Conditions for an energy difference from 2-RDM bounds: 8 electrons in 6 orbitals of thioformamide with its H4–N–C–S dihedral at 30°

Thioformamide (CH₃NS, SMILES NC=S), turned about its N–C bond so that the dihedral H4–N–C–S is 30° (from 0°). Bond lengths in Å: N–C 1.34; C–S 1.63. We keep 8 electrons in 6 delocalized RHF/def2-SVP orbitals, named by their main parts, and freeze the other 24. Filled in the mean field: 1 = σ(C–S) + s(S), 2 = σ(C–S) − s(S), 3 = π(C–S), 4 = p(S). Empty: 5 = π*(N–C–S), 6 = σ*(C–S).

H = Σ h_pq E_pq + ½ Σ (pq|rs)(E_pq E_rs − δ_qr E_ps), where E_pq = a_p†a_q + b_p†b_q, and a and b annihilate up and down electrons. Our bounds are for this finite model, defined by these rounded integrals, with h_pq = h_qp, (pq|rs) = (qp|rs) = (rs|pq) and all others zero. Repulsion integrals under 5 were replaced by their mean field. All energies are in millihartree.
h11 = −3978, h22 = −3387, h33 = −3105, h44 = −3138, h55 = −2560, h66 = −2833, h12 = −86, h15 = −11, h16 = 247, h26 = −46, h35 = −211, h56 = 38
(11|11) = 571, (11|22) = 457, (11|33) = 446, (11|44) = 439, (11|55) = 408, (11|66) = 521, (22|22) = 483, (22|33) = 393, (22|44) = 420, (22|55) = 353, (22|66) = 443, (33|33) = 413, (33|44) = 379, (33|55) = 372, (33|66) = 416, (44|44) = 462, (44|55) = 310, (44|66) = 399, (55|55) = 462, (55|66) = 426, (66|66) = 521
(12|12) = 110, (13|13) = 73, (14|14) = 70, (15|15) = 24, (16|16) = 87, (23|23) = 33, (24|24) = 46, (25|25) = 32, (26|26) = 85, (34|34) = 20, (35|35) = 95, (36|36) = 24, (45|45) = 7, (46|46) = 24, (56|56) = 29
(11|12) = 78, (11|15) = 6, (11|16) = −35, (11|26) = 50, (11|35) = 9, (11|56) = −6, (22|12) = −18, (22|26) = −20, (22|35) = 43, (22|56) = −8, (33|12) = 19, (33|16) = −31, (33|26) = 23, (33|35) = 23, (44|12) = −31, (44|16) = −60, (44|26) = −16, (44|35) = 60, (44|56) = −7, (55|12) = 70, (55|16) = 38, (55|25) = −6, (55|26) = 77, (55|35) = −74, (66|12) = 74, (66|16) = 6, (66|26) = 60, (66|35) = −19
(12|16) = 32, (12|25) = −6, (12|26) = 79, (12|35) = −70, (13|15) = 12, (13|23) = −12, (13|25) = −39, (13|36) = −19, (13|56) = −31, (14|24) = −37, (14|46) = −29, (15|23) = −24, (15|36) = −18, (15|56) = 9, (16|26) = 38, (16|35) = −57, (16|56) = 5, (23|25) = 12, (23|36) = 9, (23|56) = −9, (24|46) = 7, (25|26) = −5, (25|35) = 6, (25|56) = 18, (26|35) = −60, (34|45) = 11, (35|56) = −6

Let Δ be the energy of the lowest triplet with 8 electrons less that of the lowest singlet with 8, which is a spin gap within these orbitals. The difference of two lower bounds only estimates Δ. A rigorous window takes each lower bound against the other state's upper bound, so its width is the sum of the two gaps. Which conditions narrow it? The variational 2-RDM (two-electron reduced density matrix) lower bound, or bootstrap, is a semidefinite program. Its unknowns are the one- and two-body moments (expectation values), and it minimizes ⟨H⟩ under conditions that the true state meets. The moments that it finds, the minimizer, need not be those of any state. They can be taken real, and averaged over spin rotations and the changes of orbitals' signs that leave H unchanged. For an open shell, averaging over rotations makes the program smaller but the bound weaker. We start with the sum rules ⟨N⟩ = 8, ⟨E_pq N⟩ = 8⟨E_pq⟩ and ⟨S²⟩ = 0 for the singlet, or ⟨N⟩ = 8, ⟨E_pq N⟩ = 8⟨E_pq⟩ and ⟨S²⟩ = 2 for the triplet, and with ⟨O†O⟩ ≥ 0 for every O that removes two electrons (the P condition), adds two (Q) or moves one (G). At each step we try further conditions, going on to larger ones, up to a limit, if none gains much. We shortlist them by their results, and from that list keep for both states the cheapest that narrows the window at least nine tenths as much as the best. Where a cost differs between the states we give the larger.

For orbital 1, say, α1 = a1†a1, β1 = b1†b1, α1′ = 1 − α1, n1 = E11, m1 = 2 − n1, q1 = n1 − 1, S1 is its spin, and z1, s1 and d1 project on zero, single and double occupation. Numbers are computed in floating point unless they are called proved. Proved bounds are rounded outwards. Unproved energies and gains can be off by 1 in their last digit, as we round them so that they add up. Working uses the printed numbers, an expectation value given without working uses the unrounded moments, and a 0 may be a small number rounded.

The upper bounds come from trial states. Their main configurations are given as the number of electrons in each orbital, with their weights rounded down.
With 8 electrons, the lowest singlet eigenvector is at −15896.210, with 222200 95.8%, 220220 1.7%, 211211 0.79%, 221210 0.56%, 121211 0.42%, 202202 0.23%.
With 8 electrons, the lowest triplet eigenvector is at −15725.053, with 222110 92.8%, 221120 4.4%, 212111 1.3%, 122111 0.75%, 202112 0.17%, 022112 0.11%.
They put Δ at 171.157.

Step 1. P, Q and G leave gaps of 1.697 and 6.679. So the difference of the two lower bounds has an error of −4.982, and the window on Δ has width 8.376.

We look at the singlet. We show a few of the moments, rounded, in units of 10⁻⁵. We mostly pick ones that differ a lot from the trial state's, or that a test below depends on.
moment | meaning | trial state | minimizer
n5 | electrons in π*(N–C–S) | 5509 | 5933
z4 | p(S) empty | 33 | 58
m3n5 | holes in π(C–S) times electrons in π*(N–C–S) | 8868 | 9650
n5n6 | electrons in π*(N–C–S) times electrons in σ*(C–S) | 1394 | 2039
S4·S5 | spin correlation of p(S) and π*(N–C–S) | 0 | −22
E61² | a pair from orbital 1 to σ*(C–S) | −7065 | −8184
E62E53 | electrons from orbital 2 to σ*(C–S) and from π(C–S) to π*(N–C–S) | 17330 | 18427
Against the trial state, the minimizer changes the terms of H that move no electrons by +3.03. Among the others, it saves most on moving two electrons from orbital 2 and π(C–S) to π*(N–C–S) and σ*(C–S) (−1.32), then a pair from orbital 1 to σ*(C–S) (−0.97), then two electrons from orbital 1 and π(C–S) to π*(N–C–S) and σ*(C–S) (−0.88).
With K = n5 + n6 electrons excited, ⟨K(K − 1)⟩/⟨K⟩ would be 1 for double excitations alone. It is 0.96 in the trial state and 1.13 in the minimizer, whose excitations come in larger bunches.

To find the numbered tests, we scan thousands of simple inequalities at the minimizer, and pick a few that it breaks, favouring short ones with a large estimated gain.

(1) The spin of p(S) can't pair fully with π(C–S) and π*(N–C–S) at once. They have spin j ≤ 1, and its product with a spin ½ is at least −(j + 1)/2. So S4·(S3 + S5) ≥ −s4.
⟨s4 + S3·S4 + S4·S5⟩ = 13 + (−3) + (−22) = −12, which is impossible. The trial state gives 0.

We look at the triplet. The unit is now 10⁻⁴.
moment | meaning | trial state | minimizer
q4 | excess electrons in p(S) | 0 | 368
s4 | p(S) singly occupied | 10000 | 9631
m2n6 | holes in orbital 2 times electrons in σ*(C–S) | 246 | 381
S2·S5 | spin correlation of orbital 2 and π*(N–C–S) | 28 | 62
E62E53 | electrons from orbital 2 to σ*(C–S) and from π(C–S) to π*(N–C–S) | 322 | 603
Against the trial state, the minimizer changes the terms of H that move no electrons by +4.08. Among the others, it saves most on moving two electrons from orbital 2 and π(C–S) to π*(N–C–S) and σ*(C–S) (−3.37), then a pair from orbital 2 to σ*(C–S) (−3.26), then two electrons from orbital 1 and π(C–S) to π*(N–C–S) and σ*(C–S) (−2.44).

(2) An odd number of electrons in orbitals 1, 2, 4 and 6 leaves a net spin. With Y = m1 + m2 − q4 − n6 and T = S1 + S2 − S4 + S6, Y + 2Tz is odd, so its square is at least 1, and averaging over rotations gives 3Y² + 4T² ≥ 3.
⟨Y²⟩ = ⟨1 + m1 + m2 + n6 + 2 z1 + 2 z2 − s4 + 2 d6 + 2 m1m2 − 2 m1q4 − 2 m1n6 − 2 m2q4 − 2 m2n6 + 2 q4n6⟩ = 10000 + 155 + 264 + 432 + 2(21) + 2(43) − 9631 + 2(114) + 2(31) − 2(21) − 2(239) − 2(58) − 2(381) + 2(51) = 342
⟨T²⟩ = ⟨¾ s1 + ¾ s2 + ¾ s4 + ¾ s6 + 2 S1·S2 − 2 S1·S4 + 2 S1·S6 − 2 S2·S4 + 2 S2·S6 − 2 S4·S6⟩ = ¾(114) + ¾(179) + ¾(9631) + ¾(204) + 2(−12) − 2(−15) + 2(−50) − 2(32) + 2(−98) − 2(68) = 7106
⟨3Y² + 4T² − 3⟩ = 3(342) + 4(7106) − 30000 = −550, which is impossible. The trial state gives 278. Mixing in 550/828 ≈ 66% of the trial state would repair it, so alone it can close at most that much of the gap.

(3) The spin of π*(N–C–S) can couple to orbital 2 only while that holds one electron, and S2·S5 is −¾ in a singlet and ¼ in a triplet. So S2·S5 ≤ ¼ s2.
⟨¼ s2 − S2·S5⟩ = ¼(179) − 62 = −17.25, which is impossible. The trial state gives 9.8. So alone it can close at most 17.25/27.05 ≈ 64% of the gap.

Erdahl's T1 condition is ⟨O†O + OO†⟩ ≥ 0 for any sum O of products of three annihilators. The three-body terms cancel. T2 is like T1, but for products of a creator followed by two annihilators. T2′ extends T2 by letting each of its two squares add its own single annihilators, on any of the same orbitals, to O. Braces limit O to some orbitals. Three sets in braces give the orbitals for each of O's three factors. We can ask that a few orbitals have a positive reduced density matrix, with only the electron numbers and spins that the other orbitals can complete. Its higher moments are new unknowns, shared with any other condition on those orbitals.
A condition's cost is its number of Lagrange multipliers: one for an equation or inequality, and r(r + 1)/2 for each spin block with r rows, which makes 2034 for P, Q and G. Its gain is the rise in the bound when we add it and solve again.
To search for good orbitals for a type of condition, we estimate the gains of many choices for one state, solve with up to three of the most promising, and list the best for that state. Other candidates may just take the orbitals of a numbered test. In all we solve with 16 conditions, and list 10.
condition | cost | singlet's gain | triplet's gain | error | width
(3) alone | 1 | 0.000 | 0.296 | −4.686 | 8.080
(2) alone | 1 | 0.000 | 0.201 | −4.781 | 8.175
(3) for every choice of orbitals | 30 | 0.005 | 0.345 | −4.642 | 8.026
T1 on {2,3,5} | 37 | 0.021 | 0.110 | −4.893 | 8.245
T2′ on {4}†{6}{2,6} | 46 | 0.000 | 0.143 | −4.839 | 8.233
(1) for every choice of orbitals | 60 | 0.014 | 0.000 | −4.996 | 8.362
T2′ on {1,2} | 81 | 0.000 | 0.000 | −4.982 | 8.376
density matrix of {3,4,5} | 91 | 0.015 | 0.076 | −4.921 | 8.285
T2 on {3,5}†{1,2,6}{1,2,6} | 192 | 0.045 | 1.368 | −3.659 | 6.963
T1 on {1,2,4,6} | 220 | 0.025 | 0.504 | −4.503 | 7.847
We keep T2 on {3,5}†{1,2,6}{1,2,6}, and the gaps become 1.652 and 5.311.

Step 2. The triplet has the larger gap.
moment | meaning | trial state | minimizer
q4 | excess electrons in p(S) | 0 | 195
s4 | p(S) singly occupied | 10000 | 9804
m1n6 | holes in orbital 1 times electrons in σ*(C–S) | 153 | 217
S4·S6 | spin correlation of p(S) and σ*(C–S) | 6 | 72
E62E53 | electrons from orbital 2 to σ*(C–S) and from π(C–S) to π*(N–C–S) | 322 | 600

The negative eigenvalues of the whole T1 matrix, over spin orbitals, add up to −453 in those units, with most weight on products of the orbitals 246 (17%), 346 (13%), 255 (12%) and 146 (9%). Those of T2 add up to −1831, led by 6†46 (6%), 5†46 (5%), 6†55 (5%) and 4†26 (5%).

(4) This tests the amplitude for moving an electron from orbital 1 to orbital 2 with the T2 operators u = a4†a1a6, v = a4†a2a6 and w = b4†a1b6, writing (u,v) for ⟨u†v + vu†⟩.
(u,u) = ⟨α1α4′α6 + α1′α4α6′⟩ = ⟨¼ m1 + ¼ n6 + ¼ m1q4 − ¼ m1n6 − ¼ q4n6 − ⅓ S1·S4 + ⅓ S1·S6 − ⅓ S4·S6⟩ = ¼(143) + ¼(422) + ¼(−1) − ¼(217) − ¼(18) − ⅓(−13) + ⅓(−50) − ⅓(72) ≈ 46
(v,v) = ⟨α2α4′α6 + α2′α4α6′⟩ = ⟨¼ m2 + ¼ n6 + ¼ m2q4 − ¼ m2n6 − ¼ q4n6 − ⅓ S2·S4 + ⅓ S2·S6 − ⅓ S4·S6⟩ = ¼(232) + ¼(422) + ¼(11) − ¼(322) − ¼(18) − ⅓(39) + ⅓(−98) − ⅓(72) ≈ 11.6
(w,w) = ⟨α1β4′β6 + α1′β4β6′⟩ = ⟨¼ m1 + ¼ n6 + ¼ m1q4 − ¼ m1n6 − ¼ q4n6 + ⅓ S1·S4 − ⅓ S1·S6 − ⅓ S4·S6⟩ = ¼(143) + ¼(422) + ¼(−1) − ¼(217) − ¼(18) + ⅓(−13) − ⅓(−50) − ⅓(72) ≈ 71
(u,v) = ⟨−a2†a1α4 + a2†a1α6⟩ = ⟨−⅙ E21 − ⅙ E21q4 + ⅙ E21n6 + ⅙ E41E24 − ⅙ E61E26⟩ = −⅙(−159) − ⅙(5) + ⅙(−221) + ⅙(52) − ⅙(249) = −44
(u,w) = ⟨a4†b6†b4a6⟩ = ⟨−⅔ S4·S6⟩ = −⅔(72) = −48
(v,w) = 0
For O = 2u + 2v + w, (O,O) = 4(46) + 4(11.6) + 71 + 8(−44) + 4(−48) + 4(0) ≈ −243, which is impossible. The trial state gives 171.

(5) The spin of p(S) can couple to σ*(C–S) only while that holds one electron. So S4·S6 ≤ ¼ s6.
⟨¼ s6 − S4·S6⟩ = ¼(244) − 72 = −11, which is impossible. The trial state gives 50. So alone it can close at most 11/61 ≈ 18% of the gap.

We solve with 14 conditions, and list 8.
condition | cost | singlet's gain | triplet's gain | error | width
(5) alone | 1 | 0.000 | 0.032 | −3.627 | 6.931
T2 on {4}†{6}{1,2} | 13 | 0.000 | 0.766 | −2.893 | 6.197
density matrix of {4,6} | 15 | 0.000 | 0.070 | −3.589 | 6.893
T1 on {4}{1,6}{1,2,6} | 42 | 0.000 | 0.712 | −2.947 | 6.251
T2′ on {4,5} | 81 | 0.014 | 0.000 | −3.673 | 6.949
T2′ on {1,4} | 81 | 0.003 | 0.000 | −3.662 | 6.960
T1 on {1,2,4,6} | 220 | 0.000 | 0.717 | −2.942 | 6.246
T2′ on {4}†{1,2,6}{1,2,5,6} | 346 | 0.000 | 1.185 | −2.474 | 5.778
We keep T2′ on {4}†{1,2,6}{1,2,5,6}, and the gaps become 1.652 and 4.126.

Step 3. The triplet has the larger gap.
moment | meaning | trial state | minimizer
q4 | excess electrons in p(S) | 0 | 201
q5 | excess electrons in π*(N–C–S) | 459 | 326
s4 | p(S) singly occupied | 10000 | 9798
E61E53 | electrons from orbital 1 to σ*(C–S) and from π(C–S) to π*(N–C–S) | 202 | 369
E62E53 | electrons from orbital 2 to σ*(C–S) and from π(C–S) to π*(N–C–S) | 322 | 562

Doublet or quartet limits O to that spin.
We solve with 23 conditions, and list 9.
condition | cost | singlet's gain | triplet's gain | error | width
T2′ on {4,5} | 81 | 0.014 | 0.000 | −2.488 | 5.764
T2′ on {1,2} | 81 | 0.000 | 0.000 | −2.474 | 5.778
density matrix of {1,3,6} | 91 | 0.000 | 0.165 | −2.309 | 5.613
T1 on {2,3,5,6} | 220 | 0.075 | 0.217 | −2.332 | 5.486
T1 on {3,5,6}{3,5,6}{1,2,5,6} | 379 | 0.293 | 0.772 | −1.995 | 4.713
density matrix of {2,3,5,6} | 507 | 0.700 | 1.339 | −1.835 | 3.739
T2′ on {1,3,6} | 606 | 0.000 | 0.053 | −2.421 | 5.725
quartet T2 on {2,3,5,6}†{1,3,5,6}{2,3,5,6} | 820 | 0.983 | 0.094 | −3.363 | 4.701
T1 on {1,2,3,5,6} | 875 | 0.677 | 1.097 | −2.054 | 4.004
We keep the density matrix of {2,3,5,6}, and the gaps become 0.952 and 2.787.

Step 4. The triplet has the larger gap.
moment | meaning | trial state | minimizer
q4 | excess electrons in p(S) | 0 | 131
s4 | p(S) singly occupied | 10000 | 9868
m3q4 | holes in π(C–S) times excess electrons in p(S) | 0 | 101
E63² | a pair from π(C–S) to σ*(C–S) | −303 | −670
E61E53 | electrons from orbital 1 to σ*(C–S) and from π(C–S) to π*(N–C–S) | 202 | 391

We solve with 11 conditions, and list 5.
condition | cost | singlet's gain | triplet's gain | error | width
T2′ on {1,2} | 81 | 0.000 | 0.000 | −1.835 | 3.739
density matrices of {1,2,6} and {1,3,6} | 182 | 0.093 | 0.677 | −1.251 | 2.969
density matrix of {1,2,5,6} | 507 | 0.395 | 1.192 | −1.038 | 2.152
T1 on {3,5}{1,2,3,6}{1,2,5,6} | 573 | 0.192 | 0.387 | −1.640 | 3.160
T1 on {1,2,3,5,6} | 875 | 0.239 | 0.480 | −1.594 | 3.020
We keep the density matrix of {1,2,5,6}, and the gaps become 0.557 and 1.595.

Step 5. The triplet has the larger gap.
moment | meaning | trial state | minimizer
q4 | excess electrons in p(S) | 0 | 65
s4 | p(S) singly occupied | 10000 | 9935
m3q4 | holes in π(C–S) times excess electrons in p(S) | 0 | 66
E63² | a pair from π(C–S) to σ*(C–S) | −303 | −642
E61E53 | electrons from orbital 1 to σ*(C–S) and from π(C–S) to π*(N–C–S) | 202 | 306

We solve with 20 conditions, and list 9.
condition | cost | singlet's gain | triplet's gain | error | width
density matrices of {1,2,3} and {1,3,6} | 182 | 0.007 | 0.206 | −0.839 | 1.939
density matrix of {3,4,5,6} | 507 | 0.206 | 0.598 | −0.646 | 1.348
T2′ on {1,4,5} | 606 | 0.073 | 0.000 | −1.111 | 2.079
T2′ on {1,3,6} | 606 | 0.000 | 0.055 | −0.983 | 2.097
T2′ on {1,2,3,6}†{4}{3,5,6} | 744 | 0.000 | 0.130 | −0.908 | 2.022
T1 on {1,2,3,5,6} | 875 | 0.118 | 0.324 | −0.832 | 1.710
T2 on {1,3,4,5}†{3,5}{1,3,4,5,6} | 2486 | 0.093 | 0.081 | −1.050 | 1.978
all of T1 | 2695 | 0.222 | 0.549 | −0.711 | 1.381
T2′ on {1,2,3,5,6}†{1,2,5,6}{1,2,5,6} | 4560 | 0.225 | 0.382 | −0.881 | 1.545
We keep the density matrix of {3,4,5,6}, and the gaps become 0.351 and 0.997.

Step 6. The triplet has the larger gap.
moment | meaning | trial state | minimizer
q4 | excess electrons in p(S) | 0 | 49
s4 | p(S) singly occupied | 10000 | 9951
m3q4 | holes in π(C–S) times excess electrons in p(S) | 0 | 44
E61² | a pair from orbital 1 to σ*(C–S) | −694 | −755
E61E53 | electrons from orbital 1 to σ*(C–S) and from π(C–S) to π*(N–C–S) | 202 | 305

We solve with 9 conditions, and list 5.
condition | cost | singlet's gain | triplet's gain | error | width
density matrices of {1,2,3}, {1,2,4}, {1,3,4} and {1,3,5} | 364 | 0.001 | 0.028 | −0.619 | 1.319
density matrix of {1,2,4,6} | 507 | 0.003 | 0.493 | −0.156 | 0.852
all of T1 | 2695 | 0.089 | 0.211 | −0.524 | 1.048
T2′ on {1,3,5,6} | 2928 | 0.030 | 0.080 | −0.596 | 1.238
T2′ on {2,3,5,6}†{1,2,3,5}{1,2,5,6} | 6073 | 0.147 | 0.371 | −0.422 | 0.830
We keep the density matrix of {1,2,4,6}, and the gaps become 0.348 and 0.504.

For comparison, P, Q and G would leave 0.696 and 2.870 with all of T1 at a cost of 2695, or 0.031 and 1.280 with all of T2′ at a cost of 30201.

For the member of the multiplet with Sz = S, which S₊ annihilates, instead of the average over rotations, P, Q and G alone would cost 5772 and leave an energy gap of 0.186 for the triplet.

For the conditions that we kept, the Lagrange multipliers write H as a constant plus terms with nonnegative expectation values (a sum-of-squares certificate, too long to print). Rounding them and the trial states, checking in exact arithmetic and rounding the result outwards proves −15896.559 ≤ E(singlet) ≤ −15896.210 and −15725.558 ≤ E(triplet) ≤ −15725.053.
So 170.652 ≤ Δ ≤ 171.506.